Entropy of a three-colour plaquette model on the square lattice

Each site of the infinite square lattice has one of the colours a, b, c. Counting the distinct colours in it, each 2×2 block has Boltzmann weight 1 with three colours; and is otherwise forbidden. Bound κ = lim Z^(1/N), where Z sums these weights on a rectangle of N sites with free boundaries. The entropy per site is ln κ.

Bounds are rounded outwards (lower ones down, upper ones up). Gaps and percentages come from the printed numbers.

Let λₙ and μₙ be the growth factors of Z per row on an open strip and on a cylinder, with rows of n sites. Building Z column by column instead uses a matrix S that is symmetric, because the weights are mirror symmetric. Rayleigh's principle for S, with half of a strip as trial vector, gives κ^(n−m) ≥ λₙ/λₘ for odd m < n, and tr Sⁿ gives κⁿ ≤ μₙ for even n (Calkin–Wilf).

Each growth factor is the top eigenvalue of a transfer matrix T. Rows equivalent under spatial symmetry or any permutation of the states form one class. Entry (i, j) sums the weights of all rows of class j that can follow one of class i. Rows that are forbidden, or that nothing can follow, are left out.

Strip of 1, on a alone: λ₁ = 3.
Strip of 2, on aa, ab: T = [0 2; 1 4], so λ₂ = 2 + √6 ≈ 4.4495. Closing it changes nothing, so μ₂ = λ₂.
Strip of 3, on aaa, aab, aba, abc: T = [0 0 2 0; 0 1 2 1; 1 4 4 2; 0 2 2 3] has the characteristic factor x⁴ − 8x³ + 3x² + 16x − 2, so λ₃ ≈ 7.2930.
Cylinder of 3, on aab, abc: T = [2 0; 0 2], so μ₃ = 2.
Strip of 4, on aaaa, aaab, aaba, aabb, aabc, abab, abac, abba, abbc, abca: T = [0 0 0 0 0 2 0 0 0 0; 0 0 1 0 0 2 1 0 0 0; 0 1 1 0 0 2 2 1 1 0; 0 0 0 0 0 0 2 0 1 0; 0 0 0 0 1 0 3 0 1 1; 1 4 4 0 0 4 4 2 2 0; 0 1 2 1 3 2 4 1 1 2; 0 0 2 0 0 2 2 0 0 0; 0 0 2 1 2 2 2 0 0 1; 0 0 0 0 2 0 4 0 1 2] maps (5, 8, 13, 5, 9, 30, 23, 11, 14, 13) to (60, 96, 152, 60, 105, 351, 269, 132, 168, 150), so 150/13 ≤ λ₄ ≤ 168/14. Numerically, λ₄ ≈ 11.735.
Cylinder of 4, on aaaa, aaab, aabb, aabc, abab, abac: T = [0 0 0 0 2 0; 0 1 0 0 2 1; 0 0 0 0 0 2; 0 0 0 3 0 2; 1 8 0 0 4 4; 0 2 2 4 2 3] maps (10, 15, 6, 9, 47, 28) to (94, 137, 56, 83, 430, 256), so 137/15 ≤ μ₄ ≤ 94/10. Numerically, μ₄ ≈ 9.1542.

Each eigenvalue lies between a Rayleigh quotient and the largest ratio (Tv)ᵢ/vᵢ of a positive vector (Collatz–Wielandt), and what follows uses those enclosures unrounded, or the exact values. The table takes the best m, and gives the least gap so far in ln κ over the entropy, Δ ≈ 0.48 per site.
n | m | κ ≥ | κ ≤ | gap/Δ | time
2 | 1 | 1.4831 | 2.1094 | 73% | <0.01 s
3 | 1 | 1.5591 | – | 63% | <0.01 s
4 | 3 | 1.6090 | 1.7395 | 16% | <0.01 s
5 | 3 | 1.6128 | – | 16% | <0.01 s
6 | 5 | 1.6155 | 1.6626 | 6.0% | 0.01 s
7 | 5 | 1.6158 | – | 5.9% | <0.01 s
8 | 7 | 1.6161 | 1.6368 | 2.7% | 0.09 s
9 | 7 | 1.6162 | – | 2.6% | 0.08 s
10 | 9 | 1.6163 | 1.6263 | 1.3% | 0.9 s
11 | 9 | 1.6163 | – | 1.3% | 0.8 s
12 | 11 | 1.6163 | 1.6215 | 0.67% | 14 s

Parity matters here: λ₃/λ₂ = 1.639 exceeds κ and μ₃^(1/3) = 1.260 is below κ.

Altogether 0.4801 ≤ ln κ ≤ 0.4834. Averaging each interaction independently, like Pauling, gives κ ≈ 3 × 4/9 = 1.3333, whose logarithm lies 40% of Δ below the lower bound.